Glauber dynamics of a lattice gas on the Shastry–Sutherland lattice

Every site of the Shastry–Sutherland lattice (each site has 4 axial bonds and 1 diagonal bond) has a particle (●) or none (○). A configuration's weight has a factor 1/4 per axial bond with both ends occupied, 2 per diagonal bond with both ends occupied and 1/5 per particle. At rate 1 each site is redrawn given the rest. Bound the generator's least nonzero decay rate Δ, for all large periodic systems whose sides are multiples of 6 cells.

All bounds and ranges are rounded outwards (lower limits down, upper ones up). The percentage width comes from the printed bounds.

Dobrushin's bound. A one-site difference between two coupled copies heals at rate 1. It spreads to a neighbour no faster than its influence, the total variation by which it changes that neighbour's law. So Δ ≥ 1 − Σ influence. Throughout, outside neighbours are treated as independent, even if shared or adjacent, which only adds cases. A site's law, as one neighbour (the partner) changes, with one row for each value of its odds:
other neighbours | odds ●:○ without the partner | P(●) if the partner is ●, ○ | influence (decimals rounded up)
axial bond:
axial ●●●, diagonal ● | 1:160 | 1/641, 1/161 | 0.0047
axial ●●●, diagonal ○ | 1:320 | 1/1281, 1/321 | 0.0024
axial ●●○, diagonal ● | 1:40 | 1/161, 1/41 | 120/6601
axial ●●○, diagonal ○ | 1:80 | 1/321, 1/81 | 80/8667
axial ●○○, diagonal ● | 1:10 | 1/41, 1/11 | 30/451
axial ●○○, diagonal ○ | 1:20 | 1/81, 1/21 | 20/567
axial ○○○, diagonal ● | 2:5 | 1/11, 2/7 | 15/77
axial ○○○, diagonal ○ | 1:5 | 1/21, 1/6 | 5/42
diagonal bond:
axial ●●●● | 1:1280 | 1/641, 1/1281 | 0.00078
axial ●●●○ | 1:320 | 1/161, 1/321 | 160/51681
axial ●●○○ | 1:80 | 1/41, 1/81 | 40/3321
axial ●○○○ | 1:20 | 1/11, 1/21 | 10/231
axial ○○○○ | 1:5 | 2/7, 1/6 | 5/42
Here 1 − (4·15/77 + 1·5/42) gives Δ ≥ 47/462.

Pairs. Minus the generator is a sum H of projectors hₓ = 1 − (conditional average over site x), which commute unless adjacent, so H² ≥ H + Σ{h,h′} over bonds. Also {h,h′} ≥ −c(h + h′), with c the two sites' maximal correlation given the rest. The largest distinct values:
bond | their odds without each other | joint weights | c²
axial | 2:5, 2:5 | [[1,10], [10,25]] | 75²/(11·35·11·35) = 225/5929
diagonal | 1:5, 1:5 | [[2,5], [5,25]] | 25²/(7·30·7·30) = 25/1764
So the largest c on each bond equals the largest influence, and this gains nothing on Dobrushin.

The coefficient of h may depend on the other sites, which h leaves alone. An exact check shows {h,h′} + ah + a′h′ ≥ 0 with these a, listed by the site's odds without its partner, for partner ●, ○:
axial bond: 1:160 → 0.16, 0.01; 1:320 → 0.07, 0.01; 2:5 → 0.54, 0.16; 1:40 → 0.29, 0.02; 1:80 → 0.16, 0.01; 1:10 → 0.39, 0.06; 1:20 → 0.23, 0.04; 1:5 → 0.39, 0.11
diagonal bond: 1:1280 → −0.06, 0.3; 1:320 → −0.26, 0.14; 1:80 → −0.22, 0.12; 1:20 → −0.11, 0.11; 1:5 → −0.01, 0.18
Over its bonds, a site's a add up, for example, to 4·0.16 − 0.06 = 0.58 amid axial ●●●●, diagonal ●; 2·0.02 + 2·0.39 − 0.22 = 0.6 amid axial ●●○○, diagonal ●; 2·0.01 + 2·0.23 + 0.12 = 0.6 amid axial ●●○○, diagonal ○; 0.54 + 3·0.06 − 0.11 = 0.61 amid axial ●○○○, diagonal ●; 3·0.04 + 0.39 + 0.11 = 0.62 amid axial ●○○○, diagonal ○; 4·0.16 − 0.01 = 0.63 amid axial ○○○○, diagonal ●; 4·0.11 + 0.18 = 0.62 amid axial ○○○○, diagonal ○. The largest possible sum is 0.63, so Δ ≥ 0.37.

Clusters. A semidefinite program shares the products in H² among the bonds and the connected sets of k sites, so that each set's Σb{h,h′} + Σah is ≥ 0 for every boundary. Then Δ ≥ 1 − Σa, summed over the sets that contain a site.
k | shapes | boundary cases | Δ ≥ (each a constant) | Δ ≥ (each a depends on the neighbours) | unknowns in the latter | seconds
2 | 2 | 51 | 0.101 | 0.410 | 26 | 0.05
3 | 3 | 487 | 0.311 | 0.465 | 143 | 1
Without the positive products of non-neighbours, k = 3 gives 0.462.

Upper bound. Δ ≤ ⟨H²⟩/⟨H⟩ for any test function. Take Σεₓuₓ, with u = 1, 0 on ●, ○ and ε changing sign across axial bonds only. With dₓ = hₓuₓ, the ratio is 1 + 2Σ_bonds Re(ε*ε′)⟨dd′⟩/Σ_sites |ε|²⟨d²⟩. Each average lies between its extremes over all boundary conditions of a surrounding patch:
patch | ⟨d²⟩ | ⟨dd′⟩ axial | ⟨dd′⟩ diagonal | Δ ≤
9 sites (0.02 s) | 0.074 to 0.141 | 0.0062 to 0.0154 | −0.0173 to −0.0069 | 0.776
14 sites (0.04 s) | 0.088 to 0.129 | 0.0072 to 0.0135 | −0.0143 to −0.007 | 0.723
20 sites (0.7 s) | 0.098 to 0.115 | 0.0078 to 0.0104 | −0.0112 to −0.0086 | 0.654
Per cell, the last is 1 + (−16·0.0078 − 4·0.0086)/(4·0.115). So 0.465 ≤ Δ ≤ 0.654, a width of 29% of the upper bound.